Four estimates tested against bounds for hard-core bosons on a graph of six sites and nine bonds

The bonds ⟨ij⟩ are 1–2, 1–3, 2–3, 2–4, 3–4, 3–5, 3–6, 4–5, 4–6. N bosons, at most one to a site, have H = Σ [V nᵢnⱼ − t(bᵢ†bⱼ + bⱼ†bᵢ)]. On which side of the lowest eigenvalue E₀ do the usual estimates from three moments of a state φ fall?
  (a) N = 2; t = 1 on 1–2, 2–3, 2–4 and 2 elsewhere; V = 4 on 2–3, 2–4, −4 on 3–4, 4–5, 4–6 and 1 elsewhere; φ is built from a configuration of lowest energy
  (b) N = 2; t = 1; V = 6; φ is built from a configuration of lowest energy

Bounds are rounded outwards (lower ones down, upper ones up), while estimates and Ritz values are rounded to the nearest. Percentages come from the rounded numbers as printed.

(a) No off-diagonal element is positive, so by Perron–Frobenius some ground state is nonnegative and has every symmetry. Up to the site permutation (5 6), the amplitudes (with their weights) are ψ₁ on 110000 (1), ψ₂ on 101000 (1), ψ₃ on 100100 (1), ψ₄ on 100010 (2), ψ₅ on 011000 (1), ψ₆ on 010100 (1), ψ₇ on 010010 (2), ψ₈ on 001100 (1), ψ₉ on 001010 (2), ψ₁₀ on 000110 (2), ψ₁₁ on 000011 (1). The weight w counts the configurations that share an amplitude. H is symmetric for the squared norm Σ wψ², and ⟨H⟩ = Σ wψ(Hψ)/Σ wψ². On the amplitudes, H acts as
  (Hψ)₁ = ψ₁ − ψ₂ − ψ₃ − 2ψ₅
  (Hψ)₂ = −ψ₁ + ψ₂ − 2ψ₃ − 4ψ₄ − ψ₅
  (Hψ)₃ = −ψ₁ − 2ψ₂ − 4ψ₄ − ψ₆ − 2ψ₈
  (Hψ)₄ = −2ψ₂ − 2ψ₃ − ψ₇ − 2ψ₉
  (Hψ)₅ = −2ψ₁ − ψ₂ + 4ψ₅ − 2ψ₆ − 4ψ₇ − ψ₈
  (Hψ)₆ = −ψ₃ − 2ψ₅ + 4ψ₆ − 4ψ₇ − ψ₈
  (Hψ)₇ = −ψ₄ − 2ψ₅ − 2ψ₆ − ψ₉ − ψ₁₀
  (Hψ)₈ = −2ψ₃ − ψ₅ − ψ₆ − 4ψ₈ − 4ψ₉ − 4ψ₁₀
  (Hψ)₉ = −2ψ₄ − ψ₇ − 2ψ₈ + ψ₉ − 2ψ₁₀ − 2ψ₁₁
  (Hψ)₁₀ = −ψ₇ − 2ψ₈ − 2ψ₉ − 4ψ₁₀ − 2ψ₁₁
  (Hψ)₁₁ = −4ψ₉ − 4ψ₁₀

φ = (0, 0, 0, 0, 0, 0, 0, 1, 0, 0, 0) has Hφ = (0, 0, −2, 0, −1, −1, 0, −4, −2, −2, 0) and H²φ = (4, 5, 9, 8, 2, 4, 8, 38, 10, 20, 16). Its means of H, H² and H³ are −4, 38, −296, so its energy is η = −4, with variance σ² = 22 and third central moment κ = 32. In the span of φ and Hφ, the Ritz values are η + y ± √(y² + σ²) with y = κ/(2σ²), here −36/11 ± √(64/121 + 22) ≈ −8.019, 1.474, and φ's squared overlap with the lower state is p = [1 + y/√(y² + σ²)]/2 ≈ 0.577.

For any positive ψ, the lowest level is a weighted average of the entry-by-entry ratios Hψ/ψ, as the overlap of ψ with that nonnegative ground state shows. So the least ratio is a lower bound (Barta), while ⟨H⟩ is an upper bound. ψ = (5, 10, 19, 12, 11, 11, 12, 51, 24, 36, 25) gives Hψ = (−46, −92, −186, −118, −97, −96, −116, −504, −236, −356, −240), with ratios of about −9.2, −9.2, −9.79, −9.83, −8.82, −8.73, −9.67, −9.88, −9.83, −9.89, −9.6. The least gives E₀ ≥ −89/9 ≥ −9.8889, and ⟨H⟩ = (−230 − 920 − 3534 − 2832 − 1067 − 1056 − 2784 − 25704 − 11328 − 25632 − 6000)/(25 + 100 + 361 + 288 + 121 + 121 + 288 + 2601 + 1152 + 2592 + 625) ≤ −9.8002.

Hence −9.8889 ≤ E₀ ≤ −9.8002, a gap of 1.5% of the trial energy's depth below the best unsymmetrized configuration (at −4). Numerically (uncertified) E₀ ≈ −9.8056, so the lower bound has 94% of the slack.

Set against that enclosure, the estimates from φ (with the Ritz values and p unrounded) are
  Weinstein, η − σ: −8.690, above E₀
  Temple, η − σ²/(β − η) with the upper Ritz value for β: −8.019, above E₀
  Davidson, which multiplies the lower Ritz value's gain on η by 2 − p: −9.721, above E₀
  connected moments, η − σ⁴/κ: −19.125, below E₀
Temple's formula has returned the lower Ritz value, an upper bound: it needs a β that is at most the second level. Weinstein's interval η ± σ always holds some level, but here not the lowest.

(b) Now
  (Hψ)₁ = 6ψ₁ − ψ₂ − ψ₃ − ψ₅
  (Hψ)₂ = −ψ₁ + 6ψ₂ − ψ₃ − 2ψ₄ − ψ₅
  (Hψ)₃ = −ψ₁ − ψ₂ − 2ψ₄ − ψ₆ − ψ₈
  (Hψ)₄ = −ψ₂ − ψ₃ − ψ₇ − ψ₉
  (Hψ)₅ = −ψ₁ − ψ₂ + 6ψ₅ − ψ₆ − 2ψ₇ − ψ₈
  (Hψ)₆ = −ψ₃ − ψ₅ + 6ψ₆ − 2ψ₇ − ψ₈
  (Hψ)₇ = −ψ₄ − ψ₅ − ψ₆ − ψ₉ − ψ₁₀
  (Hψ)₈ = −ψ₃ − ψ₅ − ψ₆ + 6ψ₈ − 2ψ₉ − 2ψ₁₀
  (Hψ)₉ = −ψ₄ − ψ₇ − ψ₈ + 6ψ₉ − ψ₁₀ − ψ₁₁
  (Hψ)₁₀ = −ψ₇ − ψ₈ − ψ₉ + 6ψ₁₀ − ψ₁₁
  (Hψ)₁₁ = −2ψ₉ − 2ψ₁₀

φ = (0, 0, 1, 0, 0, 0, 0, 0, 0, 0, 0) has Hφ = (−1, −1, 0, −1, 0, −1, 0, −1, 0, 0, 0) and H²φ = (−5, −3, 6, 1, 4, −5, 2, −5, 2, 1, 0). Its means of H, H² and H³ are 0, 6, 16, so η = 0, with σ² = 6 and κ = 16. The Ritz values are 4/3 ± √(16/9 + 6) ≈ −1.456, 4.122, and p ≈ 0.739.

ψ = (11, 21, 59, 49, 17, 20, 40, 17, 16, 11, 20) gives Hψ = (−31, −59, −167, −136, −47, −53, −113, −48, −41, −27, −54), with ratios of about −2.82, −2.81, −2.83, −2.78, −2.76, −2.65, −2.825, −2.82, −2.56, −2.45, −2.7. The least gives E₀ ≥ −167/59 ≥ −2.8306, and ⟨H⟩ = (−341 − 1239 − 9853 − 13328 − 799 − 1060 − 9040 − 816 − 1312 − 594 − 1080)/(121 + 441 + 3481 + 4802 + 289 + 400 + 3200 + 289 + 512 + 242 + 400) ≤ −2.7835.

Hence −2.8306 ≤ E₀ ≤ −2.7835, a gap of 1.7% of the trial energy's depth below the best unsymmetrized configuration (at 0). Numerically E₀ ≈ −2.7846, so the lower bound has 98% of the slack.

Set against that enclosure, the estimates from φ (with the Ritz values and p unrounded) are
  Weinstein: −2.449, above E₀
  Temple: −1.456, above E₀
  Davidson: −1.835, above E₀
  connected moments: −2.250, above E₀